The spinless Salpeter equation for a particle of mass 0.5 in a power plus a logarithm

In the continuum in three dimensions (ħ = c = 1), H = √(p² + 0.25) + V(r), with V = ln r − 0.2/r. Bound the lowest level E for ℓ = 0, 1 and 2. Gaps are relative to the kinetic energy, without the rest mass.

Bounds are rounded outwards (lower ones down, upper ones up). Gaps and other percentages come from the printed numbers.

Two local substitutes for the root give lower bounds. One is Herbst's inequality, which in the sector ℓ is |p| ≥ C/r with C = 2Γ(ℓ/2 + 1)²/Γ(ℓ/2 + ½)². It's applied after √(p² + 0.25) ≥ s|p| + 0.5√(1 − s²) for any s in [0, 1]. The other uses that the square root is operator monotone: for any φ(r), 0.25 + p² ≥ M = 0.25 + φ′ + (2ℓ + 2)φ/r − φ², so H ≥ V + √M if M ≥ 0. From above, the root lies below each tangent (0.25 + p² + μ²)/(2μ), which gives a Schrödinger operator, and Ritz's method can take it exactly in momentum space. All bounds are proved in interval arithmetic. Brackets show the gap to the best bound on the other side.

For ℓ = 0, where the kinetic energy is about 1.06 (uncertified):
- With C = 2/π and s = 0.96, V + 0.96C/r ≥ 0.111, with its minimum at r ≈ 0.41, and the mass adds about 0.140, so E ≥ 0.25 (62%).
- φ = 0.5/r gives M = 0.25/r² + 0.25 and E ≥ −0.14 (99%), tightest at r ≈ 0.28.
- φ = 0.042/r + 3.3/(2 + r) gives M = 0.040236/r² + 0.25 + 6.3228/(r(2 + r)) − 14.19/(2 + r)² and E ≥ 0.67 (22%), tightest at r ≈ 0.69.
- φ = 0.05/r + 3.76/(2 + r) − 0.79e^(−2r) gives M = 0.0475/r² + 0.25 + 7.144/(r(2 + r)) − 17.8976/(2 + r)² − 1.501e^(−2r)/r + 1.58e^(−2r) + 5.9408e^(−2r)/(2 + r) − 0.6241e^(−4r) and E ≥ 0.77 (13%), tightest at r ≈ 0.98.
- The best φ solves a Klein–Gordon problem: a validated node count shows 0.25 + p² ≥ max(0.79 − V, 0)², so E ≥ 0.79 (11%).
- The nonrelativistic tangent μ = 0.5 adds 0.5 to the level of p² + V, at most 0.902, so E ≤ 1.41 (58%).
- The tangent μ = 1.44 adds about 0.807 to the level of p²/2.88 + V, at most 0.266, so E ≤ 1.08 (27%).
- The radial function e^(−1.7r) has ⟨V⟩ ≈ −0.641 and ⟨p²⟩ = 2.89, so Jensen's inequality would put its kinetic term below 1.773. Its momentum density, ∝ p²/(p² + 2.89)⁴, gives about 1.553, so E ≤ 0.92 (12%).
- Polynomials of 4, 6 and 8 terms times e^(−3r) give E ≤ 0.9105, 0.9055 and 0.9049 (3.5 s).
So 0.79 ≤ E ≤ 0.9049, a gap of 11%. The last Ritz step gained 0.52% of that.

For ℓ = 1, where the kinetic energy is about 0.849 (uncertified):
- With C = π/2 and s = 0.93, V + 0.93C/r ≥ 1.2317, with its minimum at r ≈ 1.3, and the mass adds about 0.1838, so E ≥ 1.415 (35%).
- φ = 1.5/r gives M = 2.25/r² + 0.25 and E ≥ 1.361 (42%), tightest at r ≈ 1.2.
- φ = 0.4/r + 1.22r e^(−0.5r) gives M = 1.04/r² + 0.25 + 5.124e^(−0.5r) − 0.61r e^(−0.5r) − 1.4884r²e^(−r) and E ≥ 1.659 (6.5%), tightest at r ≈ 0.80 and 2.2.
- φ = 0.25/r + 0.72r e^(−0.5r) + 0.496r/√(0.25 + r²) gives M = 0.6875/r² + 0.25 + 2.232/√(0.25 + r²) + 3.24e^(−0.5r) − 0.36r e^(−0.5r) − 0.246016r²/(0.25 + r²) − 0.71424r²e^(−0.5r)/√(0.25 + r²) − 0.496r²/(0.25 + r²)^(3/2) − 0.5184r²e^(−r) and E ≥ 1.679 (4.2%), tightest at r ≈ 0.73 and 2.2.
- The best φ gives E ≥ 1.692 (2.6%).
- The nonrelativistic tangent μ = 0.5 adds 0.5 to the level of p² + V, at most 1.5702, so E ≤ 2.071 (45%).
- The tangent μ = 1.31 adds about 0.7504 to the level of p²/2.62 + V, at most 1.0433, so E ≤ 1.794 (12%).
- The radial function r e^(−1.4r) has ⟨V⟩ ≈ 0.3365 and ⟨p²⟩ = 1.96, so Jensen's inequality would put its kinetic term below 1.4867. Its momentum density, ∝ p⁴/(p² + 1.96)⁶, gives about 1.3787, so E ≤ 1.716 (2.8%).
- Polynomials of 4, 6 and 8 terms times r e^(−1.5r) give E ≤ 1.71447, 1.71446 and 1.71446 (3.3 s).
So 1.692 ≤ E ≤ 1.71446, a gap of 2.6%. The last Ritz step gained under 0.1% of that.

For ℓ = 2, where the kinetic energy is about 0.797 (uncertified):
- With C = 8/π and s = 0.93, V + 0.93C/r ≥ 1.7739, with its minimum at r ≈ 2.2, and the mass adds about 0.1838, so E ≥ 1.957 (24%).
- φ = 2.5/r gives M = 6.25/r² + 0.25 and E ≥ 1.937 (27%), tightest at r ≈ 2.1.
- φ = 1/r + 0.493r e^(−0.2r) gives M = 4/r² + 0.25 + 2.465e^(−0.2r) − 0.0986r e^(−0.2r) − 0.243049r²e^(−0.4r) and E ≥ 2.118 (4.2%), tightest at r ≈ 1.8 and 6.2.
- φ = 0.009/r + 0.254r e^(−0.2r) + 9.33/(10 + r) gives M = 0.044919/r² + 0.25 + 1.773428e^(−0.2r) − 0.0508r e^(−0.2r) + 55.81206/(r(10 + r)) − 0.064516r²e^(−0.4r) − 4.73964r e^(−0.2r)/(10 + r) − 96.3789/(10 + r)² and E ≥ 2.139 (1.6%), tightest at r ≈ 1.9.
- The best φ gives E ≥ 2.1422 (1.2%).
- The nonrelativistic tangent μ = 0.5 adds 0.5 to the level of p² + V, at most 1.96605, so E ≤ 2.4661 (41%).
- The tangent μ = 1.28 adds about 0.73766 to the level of p²/2.56 + V, at most 1.46714, so E ≤ 2.2048 (7.9%).
- The radial function r² e^(−1.3r) has ⟨V⟩ ≈ 0.83061 and ⟨p²⟩ = 1.69, so Jensen's inequality would put its kinetic term below 1.39284. Its momentum density, ∝ p⁶/(p² + 1.69)⁸, gives about 1.32155, so E ≤ 2.1522 (1.3%).
- Polynomials of 4, 6 and 8 terms times r² e^(−1.2r) give E ≤ 2.151778, 2.151763 and 2.151763 (3.1 s).
So 2.1422 ≤ E ≤ 2.151763, a gap of 1.2%. The last Ritz step gained under 0.1% of that.

The step from ℓ = 0 to ℓ = 1 is therefore between 0.78 and 0.93.